Quenched free energy of a disordered hard-core gas on a ladder

No two neighbouring sites of an infinite two-leg ladder may both be occupied. A step adds a rung, with weight u for a particle on the first leg, v for one on the second, or w if it is empty. Steps are independently of type A with (u, v, w) = (1, 2, 1), B with (u, v, w) = (2, 1, 1) or C with (u, v, w) = (1, 1, 2), with probabilities 1/2, 1/4 and 1/4. Bound γ = lim ⟨ln Z⟩/N = −βf per step.

Bounds are rounded outwards (lower ones down, upper ones up), and the gaps between them come from the printed numbers.

The state is the last rung, 00, 10 or 01. From the old state (row) to the new (column), the transfer matrices are A = [1 1 2; 1 0 2; 1 1 0], B = [1 2 1; 1 0 1; 1 2 0] and C = [2 1 1; 2 0 1; 2 1 0].

By Jensen, averaging Z itself bounds γ from above: (1/2)A + (1/4)B + (1/4)C = [5 5 6; 5 0 6; 5 5 0]/4 has the characteristic polynomial 32λ³ − 40λ² − 170λ − 75 and top eigenvalue 3.1635, so γ ≤ 1.1517. Multiplying each type's matrix by some c > 0 only adds ⟨ln c⟩ to γ, but can improve this annealed bound (Morita). Annealing shifts the types' frequencies to 0.471, 0.241 and 0.288, and c = (25, 24, 20) counters that. It gives [57 59 72; 57 0 72; 57 59 0]/2, with eigenvalue 73.7658, and subtracting (1/2) ln 25 + (1/4) ln 24 + (1/4) ln 20 leaves γ ≤ 1.1481. Such weights on runs of 2 and 3 steps give 1.147680 and 1.147633. From below, ln Z is convex in the entries' logarithms, so each entry may be replaced by its geometric mean: [1.1892 1.1892 1.4142; 1.1892 0 1.4142; 1.1892 1.1892 0] has eigenvalue 3.0024, and γ ≥ 1.0994.

End the product of matrices with the column e = (2, 1, 1), which doesn't change γ. A step M after the k steps W multiplies Z by a weighted mean of the ratios of WMe's components to We's, whatever came earlier. So the mean logarithms of the least and greatest ratio bound γ.
k = 0: Ae = (5, 4, 3): 5/2 to 4; Be = (5, 3, 4): 5/2 to 4; Ce = (6, 5, 5): 3 to 5. So (3/4) ln(5/2) + (1/4) ln 3 ≤ γ ≤ (3/4) ln 4 + (1/4) ln 5, or 0.961 ≤ γ ≤ 1.443.
k = 1: AAe = (15, 11, 9): 11/4 to 3; ABe = (16, 13, 8): 8/3 to 13/4; ACe = (21, 16, 11): 11/3 to 21/5; BAe = (16, 8, 13): 8/3 to 13/4; BBe = (15, 9, 11): 11/4 to 3; BCe = (21, 11, 16): 11/3 to 21/5; CAe = (17, 13, 14): 13/5 to 17/6; CBe = (17, 14, 13): 13/5 to 17/6; CCe = (22, 17, 17): 17/5 to 11/3. So 1.060 ≤ γ ≤ 1.184.
k = 2: AAAe = (44, 33, 26): 26/9 to 3; AABe = (45, 32, 29): 32/11 to 29/9; AACe = (59, 43, 37): 43/11 to 37/9; ABAe = (50, 42, 24): 3 to 42/13; ABBe = (46, 37, 24): 37/13 to 3; ABCe = (64, 53, 32): 4 to 53/13; ACAe = (58, 45, 30): 30/11 to 45/16; ACBe = (57, 43, 31): 43/16 to 31/11; ACCe = (73, 56, 39): 73/21 to 39/11; BAAe = (46, 24, 37): 37/13 to 3; BABe = (50, 24, 42): 3 to 42/13; BACe = (64, 32, 53): 4 to 53/13; BBAe = (45, 29, 32): 32/11 to 29/9; BBBe = (44, 26, 33): 26/9 to 3; BBCe = (59, 37, 43): 43/11 to 37/9; BCAe = (57, 31, 43): 43/16 to 31/11; BCBe = (58, 30, 45): 30/11 to 45/16; BCCe = (73, 39, 56): 73/21 to 39/11; CAAe = (50, 39, 41): 41/14 to 3; CABe = (53, 40, 45): 40/13 to 45/14; CACe = (69, 53, 58): 69/17 to 29/7; CBAe = (53, 45, 40): 40/13 to 45/14; CBBe = (50, 41, 39): 41/14 to 3; CBCe = (69, 58, 53): 69/17 to 29/7; CCAe = (61, 48, 47): 47/17 to 48/17; CCBe = (61, 47, 48): 47/17 to 48/17; CCCe = (78, 61, 61): 39/11 to 61/17. So 1.129 ≤ γ ≤ 1.175.

Gaps are relative to the plain annealed bound's excess over the last row's midpoint, 0.0041.
k | sequences | γ ≥ | γ ≤ | gap | time
2 | 27 | 1.129 | 1.175 | 1122% | <0.01 s
3 | 81 | 1.137 | 1.157 | 488% | <0.01 s
4 | 243 | 1.1437 | 1.1517 | 195% | <0.01 s
5 | 729 | 1.1459 | 1.1493 | 83% | <0.01 s
6 | 2,187 | 1.1469 | 1.1484 | 37% | 0.01 s
7 | 6,561 | 1.14732 | 1.14792 | 15% | 0.03 s
8 | 19,683 | 1.14749 | 1.14775 | 6.3% | 0.1 s
10 | 177,147 | 1.147599 | 1.147645 | 1.1% | 1 s

The periodic chain ABCA = [40 34 60; 33 29 48; 20 16 32] grows at 1.1467 per step, below γ. Long pure stretches, with eigenvalues 2.9354, 2.9354 and (3 + √17)/2, give 1.1252, below γ.